Casimir bounds for spins 5/2 on a nonagonal bipyramid

All 11 sites have spin s = 5/2. H = Σ J Sᵢ·Sⱼ over 27 bonds:
J = 1 on the path 1–2–…–10, 1–9, 1–10, 1–11, 2–10, 2–11, 3–10, 3–11, 4–10, 4–11, 5–10, 5–11, 6–10, 6–11, 7–10, 7–11, 8–10, 8–11, 9–11
Bound E₀, the lowest of its 3.6×10⁸ energies, by splitting H into solvable pieces.

Bounds are rounded outwards (lower ones down, upper ones up). Gaps, the slack and its shares come from the printed numbers.

If H is a sum of pieces, E₀ is at least the sum of their lowest eigenvalues. S(A) sums the spins on the sites A, so S(A)² = Σ s(s+1) + 2Σ Sᵢ·Sⱼ. Two such spins of sizes a and b, coupled to c (written a ⊗ b → c), have S(A)·S(B) = [c(c+1) − a(a+1) − b(b+1)]/2. Images are under the 36 symmetries generated by (2 9)(3 8)(4 7)(5 6), (10 11) and (1 2 3 4 5 6 7 8 9).

Minimizing each bond, E₀ ≥ −27×(5/2)×(5/2 + 1) = −236.25. That would need S₁₀·S(1…9) = −9×8.75 = −78.75, below its minimum −58.75.

A star is a site with some of its neighbours. A linear program shares the couplings among stars:
  0.5 S₁₀·S(1…9) ≥ −0.5×(5/2)×(45/2 + 1) = −29.375; likewise S₁₁·S(1…9)
  0.5 S₁·S(2,9,10,11) ≥ −0.5×(5/2)×(10 + 1) = −13.75 [9 images]
Pairs in several pieces get their full J: 2×0.5 = 1 on 1–2, 1–10 (and pairs equivalent by symmetry). So E₀ ≥ −2×29.375 − 9×13.75 = −182.5. No weights do better: ⟨Sᵢ·Sⱼ⟩ = −65/9 on 1–2; −235/36 on 1–10 (and images) obeys all such inequalities at this energy. But it makes S(1,2,10)² = 26.25 + 2×(−65/9 − 2×235/36) = −515/36, below its minimum 0.75.

Adding triangles:
  0.25 S(1,2,10)² ≥ 0.25×(1/2)×(3/2) = 0.1875 [18 images]
Pairs in several pieces get their full J: 2×0.5 = 1 on 1–2, 1–10 (and pairs equivalent by symmetry). Subtract the squares' s(s+1) terms, 13.5×8.75 = 118.125. So E₀ ≥ 18×0.1875 − 118.125 = −114.75. Bicliques such as S(10,11)·S(1…9) gain nothing.

S(A)², S(B)² and S(A)·S(B) commute, so mixed pieces are solvable too, bonded or not:
  (14/125) S(10,11)·S(1…9) − (9/10) S(10,11)² + (1/50) S(1…9)² is least at 5 ⊗ 27/2 → 17/2: (14/125)×(−145/2) − (9/10)×30 + (1/50)×(783/4) = −6241/200
  −(17/500) S₁·S(3,4,5,8,10) + (9/1000) S(3,4,5,8,10)² is least at 5/2 ⊗ 9/2 → 7: −(17/500)×(45/4) + (9/1000)×(99/4) = −639/4000 [36 images]
  −(7/500) S₁·S(3,5,6,8,10) + (3/1000) S(3,5,6,8,10)² is least at 5/2 ⊗ 11/2 → 8: −(7/500)×(55/4) + (3/1000)×(143/4) = −341/4000 [18 images]
  (201/500) S₁·S(2,9,10,11) + (1/10) S(2,9,10,11)² is least at 5/2 ⊗ 5 → 5/2: (201/500)×(−15) + (1/10)×30 = −303/100 [9 images]
  −(1/125) S₁·S₃ ≥ −(1/125)×(5/2)×(5/2) = −1/20; likewise S₁·S₈, S₂·S₄, S₂·S₉, S₃·S₅, S₄·S₆, S₅·S₇, S₆·S₈ and S₇·S₉
  −(1/250) S₁·S₅ ≥ −(1/250)×(5/2)×(5/2) = −1/40; likewise S₁·S₆, S₂·S₆, S₂·S₇, S₃·S₇, S₃·S₈, S₄·S₈, S₄·S₉ and S₅·S₉
Pairs in several pieces get their full J: 2×201/500 + 1/25 + 8×9/500 + 2×3/500 = 1 on 1–2; 1/5 + 1/25 + 4×9/500 + 4×3/500 − 1/125 − 4×7/500 − 8×17/500 = 0 on 1–3; 1/25 + 4×9/500 + 4×3/500 − 4×17/500 = 0 on 1–4; 1/25 + 8×9/500 + 2×3/500 − 1/250 − 4×7/500 − 4×17/500 = 0 on 1–5; 201/500 + 2×1/5 + 14/125 + 8×9/500 + 4×3/500 − 7/500 − 2×17/500 = 1 on 1–10; 9×1/5 − 9/5 = 0 on 10–11 (and pairs equivalent by symmetry). Subtract the squares' s(s+1) terms, (387/100)×(35/4) = 2709/80. So E₀ ≥ −6241/200 − 36×639/4000 − 18×341/4000 − 9×303/100 − 9×1/20 − 9×1/40 − 2709/80 = −50149/500.

Any state's mean energy bounds E₀ from above. A collinear state with 2, 3, 5, 7, 9 down frustrates 1–10, 1–11, 2–3, 4–10, 4–11, 6–10, 6–11, 8–10, 8–11 and gives −18×6.25 + 9×6.25 = −56.25. In a coupled state Sᵢ acts as gᵢS(A) (projection theorem), with g = 1 at first. Joining A to B adds the energy K times the product S(A)·S(B), where K = Σ J gᵢgⱼ over the bonds between them:
  Align S(1,3,5,8) to 10: g = 1/4.
  Align S(2,4,7,9) to 10: g = 1/4.
  Align S(10,11) to 5: g = 1/2.
  S(1,3,5,8) with S(2,4,7,9), 10 ⊗ 10 → 9: product (90 − 110 − 110)/2 = −65, K = 7×1×(1/4)×(1/4) = 0.4375, energy −28.4375; g scales by 1/2 and 1/2.
  S(1…5,7,8,9) with S₆, 9 ⊗ 5/2 → 23/2: product (143.75 − 90 − 8.75)/2 = 22.5, K = 2×1×(1/8) = 0.25, energy 5.625; g scales by (90 + 22.5)/143.75 = 18/23 and 5/23.
  S(1…9) with S(10,11), 23/2 ⊗ 5 → 13/2: product (48.75 − 143.75 − 30)/2 = −62.5, K = 16×1×(9/92)×(1/2) + 2×1×(5/23)×(1/2) = 1, energy −62.5.
So E₀ ≤ −28.4375 + 5.625 − 62.5 = −85.3125, with S = 13/2.

method | certified E₀ | relative gap to −91.369
27 bonds | ≥ −236.250 | 159%
+ 1103 stars | ≥ −182.500 | 99.7%
+ 18 triangles | ≥ −114.750 | 26%
+ 529 bicliques | ≥ −114.750 | 26%
82 pieces as above | ≥ −100.298 | 9.8%
best mixed pieces found on pairs, ≤ 6 connected sites, stars or bicliques (<0.1 s) | ≥ −100.091 | 9.5%
SDP, ⟨O†O⟩ ≥ 0 for O linear in the spins (6 moments, <0.1 s) | ≥ −114.601 | 25%
SDP, O quadratic (92 moments, 0.2 s) | ≥ −93.489 | 2.3%
collinear | ≤ −56.250 | 38%
coupled | ≤ −85.312 | 6.6%
matrix-product state (80 multiplets kept, S = 11/2, 6 s) | ≤ −91.369 | 0

Uncertified ⟨Sᵢ·Sⱼ⟩, averaged over images, in the matrix-product state (coupled state in brackets): −3.77 (−2.53) on 1–2, −3.19 (−3.47) on 1–10. The last split's slack, −91.369 + 100.298 = 8.929, divides among its pieces by how far their means in that state (from unrounded correlations) exceed their minima:
piece | mean | minimum | share with images
0.402 S₁·S(2,9,10,11) + 0.1 S(2,9,10,11)² | −2.43 | −3.03 | 60%
−0.034 S₁·S(3,4,5,8,10) + 0.009 S(3,4,5,8,10)² | −0.088 | −639/4000 | 29%
−0.014 S₁·S(3,5,6,8,10) + 0.003 S(3,5,6,8,10)² | −0.057 | −341/4000 | 6%
0.112 S(10,11)·S(1…9) − 0.9 S(10,11)² + 0.02 S(1…9)² | −31.02 | −31.205 | 2%
−0.004 S₁·S₅ | −0.008 | −0.025 | 2%
−0.008 S₁·S₃ | −0.039 | −0.05 | 1%